Ising model on the sodalite net, with J₁, J₂, J₃, J₄ and J₆

The infinite sodalite net has sites (2,1,0), (1,2,0), (2,0,1), (0,2,1), (1,0,2), (0,1,2), repeated with periods (2,2,2), (2,−2,2) and (−2,2,2), with metric R² = x² + y² + z². Each site has a spin σ = ±1, and H = Σ J σᵢσⱼ, counting each pair once, with couplings labelled by symmetry class.

class | R² | example | pairs per site
1 | 2 | (2,1,0) to (1,2,0) | 2
2 | 4 | (2,−1,0) to (2,1,0) | 1
3 | 6 | (1,2,0) to (2,0,1) | 4
4 | 8 | (2,1,0) to (0,1,2) | 2
6 | 12 | (1,2,0) to (−1,0,2) | 4

Bound the ground-state energy per site, E₀, for (J₁, J₂, J₃, J₄, J₆) = (4, 3, 1, 1, 1), (20, −2, 3, −6, 1), (12, −3, 7, 1, 1), (5, −3, 4, −3, 2) and (10, 6, 7, 4, 1).

With spatial averages C = ⟨σᵢσⱼ⟩, the energy per site is E = 2J₁C₁ + J₂C₂ + 4J₃C₃ + 2J₄C₄ + 4J₆C₆. An inequality that holds in every state of a small cluster can be averaged over all the cluster's symmetry images. That makes it a linear constraint on these moments in any configuration, periodic or not. Below, a, b, c, … are the values on a cluster's sites, in order, and brackets give the classes of their pairs. Each step adds a constraint that the last optimum violates, and minimizes E again. The steps were picked from a wider search, with the final certificate known.

For (4, 3, 1, 1, 1), E = 8C₁ + 3C₂ + 4C₃ + 2C₄ + 4C₆. Term by term, E ≥ −21 at the moments (C₁, C₂, C₃, C₄, C₆) = (−1, −1, −1, −1, −1).
On the triangle a (0,2,−1), b (2,1,0), c (2,0,1) [bc in class 1; ab in 3; ac in 6], ⟨(a+b+c)²⟩ = 3 + 2C₁ + 2C₃ + 2C₆ ≥ 1, as the sum is odd, so L₁ = 1 + C₁ + C₃ + C₆ ≥ 0. It was −2 at the last optimum; now linear programming gives E ≥ −13 at (−1, −1, −1, −1, 1).
On the right triangle a (2,−1,0), b (2,1,0), c (2,0,1) [ac, bc in 1; ab in 2], (a+b+c)² ≥ 1 gives L₂ = 1 + 2C₁ + C₂ ≥ 0. It was −2; now E ≥ −9 at (0, −1, −1, −1, 0).
On (2,−1,0), (2,1,0), (0,1,2) [ab in 2; bc in 4; ac in 6], (a+b+c)² ≥ 1 gives L₃ = 1 + C₂ + C₄ + C₆ ≥ 0. It was −1; now E ≥ −25/3 at (−1/3, −1/3, −1, −1, 1/3).
On (2,1,0), (2,0,1), (0,2,1) [ab in 1; ac in 3; bc in 4], (a+b+c)² ≥ 1 gives L₄ = 1 + C₁ + C₃ + C₄ ≥ 0. It was −4/3; now E ≥ −7 at (−1, 1, 1, −1, −1).
The certificate is E + 7 = 3L₁ + 2L₂ + L₃ + L₄, in which no term is negative. From above, a search of periodic cells suggests σ = −1 only at (1,2,0), (3,2,0), (2,0,1), (0,1,2), (0,3,2), (2,0,3), with periods (4,0,0), (0,4,0), (0,0,4) (12-site cell). Per cell 24 of 24, 0 of 12, 0 of 48, 24 of 24 and 48 of 48 pairs are antiparallel, which matches the optimum, so E₀ = −7.
Relative to the ordering energy (a uniformly random configuration’s energy minus this one’s), 7, the gap went 200%, 86%, 29%, 19%, 0, and dropping one constraint reopens it to 57% (L₁), 57% (L₂), 29% (L₃) or 19% (L₄). For general couplings the multipliers are J₁ − J₂ − 2J₃ + 4J₆ on L₁, J₁ − 2J₃ on L₂, J₂ + 2J₃ − J₁ on L₃, J₂ + 6J₃ − J₁ − 4J₆ on L₄ and 2J₁ − 2J₂ − 8J₃ + 2J₄ + 4J₆ on (1 + C₄). Varying J₃ alone, the proof holds for 5/6 ≤ J₃ ≤ 1.

For (20, −2, 3, −6, 1), E = 40C₁ − 2C₂ + 12C₃ − 12C₄ + 4C₆. With L₁ to L₄, E ≥ −62 at (−1, 1, −1, 1, 1).
On (2,1,0), (1,2,0), (2,0,1) [ab, ac in 1; bc in 3], (a+b+c)² ≥ 1 gives L₅ = 1 + 2C₁ + C₃ ≥ 0. It was −2; now E ≥ −46 at (−1, 1, 1, 1, −1).
On the sites of L₄, (a+b−c)² ≥ 1 gives L₆ = 1 + C₁ − C₃ − C₄ ≥ 0. It was −2; now E ≥ −98/3 at (−1/3, 1, −1/3, 1, −1/3).
On the sites of L₃, (a−b+c)² ≥ 1 gives L₇ = 1 − C₂ − C₄ + C₆ ≥ 0. It was −4/3; now E ≥ −30 at (−1/3, −1/3, −1/3, 1, −1/3).
On a (2,0,−1), b (2,1,0), c (1,2,0), d (3,2,0), e (2,0,1) [ab, bc, bd, be in 1; ae, cd in 2; ac, ad, ce, de in 3], ⟨(a+b+c+d+e)²⟩ = 5 + 8C₁ + 4C₂ + 8C₃ ≥ 1, so L₈ = 1 + 2C₁ + C₂ + 2C₃ ≥ 0. It was −2/3; now E ≥ −86/3 at (−1/3, 1/3, −1/3, 1, 1/3).
The certificate is E + 86/3 = (44/3)L₅ + (20/3)L₆ + 4L₇ + 2L₈ + (4/3)(1 − C₄). Take σ = −1 only at (2,1,0), (2,3,0), (2,0,1), (0,2,1), (0,1,2), (0,3,2), with periods (4,0,0), (0,4,0), (0,0,4) (12-site cell). Per cell 16 of 24, 4 of 12, 32 of 48, 0 of 24 and 16 of 48 pairs are antiparallel, which matches the optimum, so E₀ = −86/3.
Relative to the ordering energy, 86/3, the gap went 116%, 60%, 14%, 4.7%, 0, and dropping one constraint reopens it to 47% (L₅), 33% (L₆), 14% (L₇) or 4.7% (L₈). The simpler choice of σ = −1 only where x ≡ 1 mod 2 (6-site cell) has moments (−1/3, 1, −1/3, 1, 1), so the certificate's nonzero term is L₈ = 2/3, and it lies 2·(2/3) = 4/3 above the lower bound.

For (12, −3, 7, 1, 1), E = 24C₁ − 3C₂ + 28C₃ + 2C₄ + 4C₆. With L₁ to L₈, E ≥ −31 at (0, 1, −1, 0, 0).
On (1,2,0), (2,0,1), (0,1,2) [all pairs in class 3], (a+b+c)² ≥ 1 gives L₉ = 1 + 3C₃ ≥ 0. It was −2; now E ≥ −67/3 at (−1/3, 1, −1/3, −1/3, −1/3).
On a (2,1,0), b (1,2,0), c (2,0,1), d (0,2,1), e (1,0,2) [ab, ac, bd, ce in 1; ad, ae, bc, de in 3; be, cd in 4], ⟨(a+b+c+d+e)²⟩ = 5 + 8C₁ + 8C₃ + 4C₄ ≥ 1, so L₁₀ = 1 + 2C₁ + 2C₃ + C₄ ≥ 0. It was −2/3; now E ≥ −19 at (−1/3, 1/3, −1/3, 1/3, −1/3).
On a (0,2,−1), b (2,−1,0), c (2,1,0), d (1,2,0), e (2,0,1) [ad, be, cd, ce in 1; bc in 2; ac, de in 3; bd in a further class 5, with R² = 10; ae in 6; ab in a further class 7, with R² = 14], ⟨(a−b+c+d+e)²⟩ = 5 + 4C₁ − 2C₂ + 4C₃ + 2C₆ − 2C₅ − 2C₇ ≥ 1, so 2 + 2C₁ − C₂ + 2C₃ + C₆ − C₅ − C₇ ≥ 0. On a (0,2,−1), b (2,1,0), c (3,2,0), d (2,0,1), e (1,0,2) [bc, bd, de in 1; ab, be, cd in 3; ac in 5; ad, ce in 6; ae in 7], ⟨(a+b+c+d+e)²⟩ = 5 + 6C₁ + 6C₃ + 4C₆ + 2C₅ + 2C₇ ≥ 1, so 2 + 3C₁ + 3C₃ + 2C₆ + C₅ + C₇ ≥ 0. Adding these two cancels C₅ and C₇ and leaves L₁₁ = 4 + 5C₁ − C₂ + 5C₃ + 3C₆ ≥ 0. It was −2/3; now E ≥ −56/3 at (−1/3, 2/3, −1/3, 1/3, 0).
The certificate is E + 56/3 = (25/4)L₅ + (5/2)L₇ + (41/12)L₉ + (9/2)L₁₀ + (1/2)L₁₁. Take σ = −1 only at (2,0,−1), (0,2,−1), (1,2,0), (3,2,0), (1,0,2), (3,0,2), (0,1,2), (0,3,2), (1,2,4), (3,2,4), (2,0,5), (0,2,5), with periods (4,0,0), (0,4,0), (0,0,8) (24-site cell). Per cell 32 of 48, 4 of 24, 64 of 96, 16 of 48 and 48 of 96 pairs are antiparallel, which matches the optimum, so E₀ = −56/3.
Relative to the ordering energy, 56/3, the gap went 66%, 20%, 1.8%, 0, and dropping one constraint reopens it to 14% (L₅), 3.0% (L₇), 34% (L₉), 10% (L₁₀) or 1.8% (L₁₁). For general couplings the multipliers are (4J₁ + J₂ − 8J₄ − 12J₆)/4 on L₅, (−3J₂ − 4J₆)/2 on L₇, (J₂ + 16J₃ − 4J₁ − 8J₄ − 12J₆)/12 on L₉, (4J₄ − 3J₂ − 4J₆)/2 on L₁₀ and (J₂ + 4J₆)/2 on L₁₁. Varying J₂ alone, the proof holds for −4 ≤ J₂ ≤ −4/3.

For (5, −3, 4, −3, 2), E = 10C₁ − 3C₂ + 16C₃ − 6C₄ + 8C₆. With L₁ to L₁₁, E ≥ −14 at (−1/6, 0, −1/3, 1/2, −1/2).
On (1,−2,0), (2,1,0), (1,0,2) [bc in 3; ac in 4; ab in 5], (b+c−a)² ≥ 1 gives 1 + C₃ − C₄ − C₅ ≥ 0. On a (2,0,−1), b (2,1,0), c (3,2,0), d (0,2,1), e (1,0,2) [ab, bc in 1; ac, bd, be, de in 3; ae, cd in 5; ad, ce in 6], ⟨(a+b+c+d+e)²⟩ = 5 + 4C₁ + 8C₃ + 4C₆ + 4C₅ ≥ 1, so 1 + C₁ + 2C₃ + C₆ + C₅ ≥ 0. Adding these two cancels C₅ and leaves L₁₂ = 2 + C₁ + 3C₃ − C₄ + C₆ ≥ 0. It was −1/6; now E ≥ −125/9 at (−1/3, 1/3, −1/3, 5/9, −1/9).
On a (2,0,−1), b (2,−1,0), c (2,1,0), d (1,2,0), e (3,2,0), f (2,0,1), g (0,2,1), k (1,0,2), l (0,1,2), add these lines, whose means follow the arrows:
  4(bf + fk) + 3ac + 2(cd + dg + kl) + ce − 2(ab + cf) → 14C₁
  −2(af + bc) → −4C₂
  4bk + 3cg + 2(ad + ef + fl) + ae − (ck + gk) − 2df → 10C₃
  −2(dk + fg) → −4C₄
  3(ag + ek) + 2bl → 8C₆
  2be + eg − ak − 2bd → 0, in class 5
  2el − 2bg → 0, in class 7
Over 2⁹ states the least sum is −12, so L₁₃ = 6 + 7C₁ − 2C₂ + 5C₃ − 2C₄ + 4C₆ ≥ 0. It was −2/9; now E ≥ −41/3 at (−1/3, 1/3, −1/3, 2/3, 0).
The certificate is E + 41/3 = L₇ + (2/3)L₉ + 3L₁₂ + L₁₃. Take σ = −1 only at (0,−1,−2), (0,1,−2), (1,4,−2), (3,4,−2), (0,−2,−1), (2,0,−1), (0,2,−1), (2,4,−1), (2,−1,0), (2,1,0), (0,−2,1), (2,0,1), (0,2,1), (2,4,1), (0,−1,2), (0,1,2), (1,4,2), (3,4,2), (1,−2,4), (3,−2,4), (2,−1,4), (2,1,4), (1,2,4), (3,2,4), with periods (4,0,0), (0,8,0), (0,0,8) (48-site cell). Per cell 64 of 96, 16 of 48, 128 of 192, 16 of 96 and 96 of 192 pairs are antiparallel, which matches the optimum, so E₀ = −41/3.
Relative to the ordering energy, 41/3, the gap went 2.4%, 1.6%, 0, and dropping one constraint reopens it to 12% (L₇), 1.8% (L₉), 2.4% (L₁₂) or 1.6% (L₁₃). The simpler choice of σ = −1 only at (2,1,0), (2,3,0), (2,0,1), (0,2,1), (0,1,2), (0,3,2), with periods (4,0,0), (0,4,0), (0,0,4) (12-site cell) has moments (−1/3, 1/3, −1/3, 1, 1/3), so the certificate's nonzero term is L₁₃ = 2/3, and it lies 2/3 above the lower bound.

For (10, 6, 7, 4, 1), E = 20C₁ + 6C₂ + 28C₃ + 8C₄ + 4C₆. With L₁ to L₁₃, E ≥ −238/15 at (−1/15, −1/5, −1/3, −1/5, −3/5).
On a (2,0,−1), b (1,−2,0), c (2,−1,0), d (2,1,0), e (1,2,0), f (0,−2,1), g (2,0,1), k (0,2,1), l (0,−1,2), m (1,0,2), o (3,0,2), p (0,1,2), add:
  6gm + 4(cg + dg + lm + mp) + 2(bc + bf + de + ek + fl + kp) − (ac + ad) → 32C₁
  3cd + 2(ag + lp) + mo → 8C₂
  5(cm + dm) + 4(gl + gp) + 2(ab + ae + bg + bl + cf + dk + eg + ep + fm + km) + co + do → 40C₃
  4(cl + dp) + 2(bm + em + fg + gk) → 16C₄
  2(af + ak + cp + dl) → 8C₆
  am − ao → 0, in class 5
Over 2¹² states the least sum is −20, so L₁₄ = 5 + 8C₁ + 2C₂ + 10C₃ + 4C₄ + 2C₆ ≥ 0. It was −19/15; now E ≥ −40/3 at (−19/78, 2/13, −1/3, 2/13, −25/78).
The certificate is E + 40/3 = 2L₈ + (4/3)L₉ + 2L₁₄. Take σ = −1 only at (1,0,−2), (0,1,−2), (0,2,−1), (3,2,0), (2,0,1), (0,2,1), (−1,0,2), (3,0,2), (0,1,2), (0,3,2), (2,1,4), (0,2,5), with periods (0,4,0), (4,0,−4), (2,2,6) (24-site cell). Per cell 28 of 48, 12 of 24, 64 of 96, 20 of 48 and 72 of 96 pairs are antiparallel, and the moments are (−1/6, 0, −1/3, 1/6, −1/2), so E₀ = −40/3.
Relative to the ordering energy, 40/3, the gap went 19%, 0, and dropping one constraint reopens it to 10% (L₈), 20% (L₉) or 19% (L₁₄). The simpler choice of σ = −1 only at (1,2,0), (0,2,1), (0,1,2), with periods (2,2,2), (2,−2,2), (−2,2,2) (6-site cell) has moments (0, −1, 0, −1, 1), so the certificate's nonzero terms are L₉ = 1 and L₁₄ = 1, and it lies (4/3)·1 + 2·1 = 10/3 above the lower bound.

The searches whose results were kept took 0.5 s, with candidate clusters and inequalities already listed.